Is there a bond in the 2pπu state of He₂³⁺?

An electron in ℝ³ has H = −½Δ − 2/r_A − 2/r_B in atomic units, with A and B fixed R apart. In ξ = (r_A+r_B)/R and η = (r_B−r_A)/R, the level that becomes 2p in the united atom, 2pπu, has axial angular momentum m = 1, no node in ξ and no node in η. With its energy E(R), does W = E + 4/R have a well, or dip under its limit at infinite R?

Bounds are rounded outwards (lower ones down, upper ones up), with R²E rounded down, distances after "good to" up and chords' coefficients to the nearest. The percentage and the limit on t come from the printed numbers, and are rounded down.

At large R, 2pπu becomes the symmetric pair of n = 2 parabolic states with n₁ = 0, n₂ = 0, at −1/2. There W ≈ −1/2 + 2/R + 3/R³ (uncertified), which repels at long range through the charges 2 and 1 of the fragments.

With E = −2p²/R², 2r_Ar_B(H−E) is the sum of X = −∂(ξ²−1)∂ + 1/(ξ²−1) + p²(ξ²−1) − 4Rξ on ξ > 1 and Y = −∂(1−η²)∂ + 1/(1−η²) + p²(1−η²) on |η| < 1. X's lowest eigenvalue α and Y's lowest β grow with p and cancel at the level, so 2pπu lies above a trial energy exactly when α + β > 0 there. On Laguerre and Legendre series, X and Y are diagonal plus a sum of squares. Dropping the squares beyond a cut gives exact floors under α and β, and zeroing the coefficients beyond it gives ceilings. At R = 6.8, cuts at N Laguerre and L Legendre terms of the right parity give:
N | L | W ≥ | W ≤ | above −1/2?
2 | 2 | −0.486 | −0.211 | yes
2 | 3 | −0.222 | −0.218 | yes
2 | 4 | −0.219 | −0.218 | yes

By the virial theorem the product RE falls as R grows, with slope −⟨−½Δ⟩. So a floor under E at R keeps W ≥ −1/2 inwards as far as (RE + 4)/(−1/2). From R = 50:
E(50) ≥ −0.54, so RW ≥ 50×(−0.54) + 4 = −23, good to 46.
E(46) ≥ −0.544, so RW ≥ 46×(−0.544) + 4 = −21.024, good to 42.1.
E(42.1) ≥ −0.548, so RW ≥ 42.1×(−0.548) + 4 = −19.0708, good to 38.2.
E(38.2) ≥ −0.553, so RW ≥ 38.2×(−0.553) + 4 = −17.1246, good to 34.3.
E(34.3) ≥ −0.559, so RW ≥ 34.3×(−0.559) + 4 = −15.1737, good to 30.4.
E(30.4) ≥ −0.566, so RW ≥ 30.4×(−0.566) + 4 = −13.2064, good to 26.5.
E(26.5) ≥ −0.576, so RW ≥ 26.5×(−0.576) + 4 = −11.264, good to 22.6.
E(22.6) ≥ −0.589, so RW ≥ 22.6×(−0.589) + 4 = −9.3114, good to 18.7.
E(18.7) ≥ −0.607, so RW ≥ 18.7×(−0.607) + 4 = −7.3509, good to 14.8.
E(14.8) ≥ −0.635, so RW ≥ 14.8×(−0.635) + 4 = −5.398, good to 10.8.
E(10.8) ≥ −0.685, so RW ≥ 10.8×(−0.685) + 4 = −3.398, good to 6.8.
E(6.8) ≥ −0.807, so RW ≥ 6.8×(−0.807) + 4 = −1.4876, good to 3.
E(3) ≥ −1.19, so RW ≥ 3×(−1.19) + 4 = 0.43, which isn't negative.
These 13 steps (50 ms) prove W ≥ −1/2 for all R ≤ 50. They exclude neither a well above −1/2 nor one beyond 50. The 2/R alone would allow steps of 2/(1/2) ≈ 4; the first is 4, and the shortest but the last 3.8.

As the lowest level of its symmetry, 2pπu also has a concave R²E, since in lengths scaled by R it is the minimum of expectation values that are linear in R. So its chords are floors, and 6 of them (with coefficients shown rounded) do the same work:
0 to 2: R²E from 0 to −5.62, so W ≥ 1.19/R ≥ 0.5950
2 to 5: R²E from −5.62 to −23.28, so W ≥ 6.15333/R² − 1.88667/R ≥ −0.1312
5 to 10: R²E from −23.28 to −70.04, so W ≥ 23.48/R² − 5.352/R ≥ −0.3050
10 to 20: R²E from −70.04 to −239.9, so W ≥ 99.82/R² − 12.986/R ≥ −0.4224
20 to 30: R²E from −239.9 to −509.93, so W ≥ 300.16/R² − 23.003/R ≥ −0.4408
30 to 50: R²E from −509.93 to −1349.95, so W ≥ 750.1/R² − 38.001/R ≥ −0.4813

At R = 6.8, E ≤ −0.8064 lies at least 0.306 under −1/2, which is at least 52% of the repulsion 4/6.8. Multiplying both charges by t and dividing R by t multiplies E by t² and the repulsion by t³, so 2pπu would dip under its limit for t < 0.52.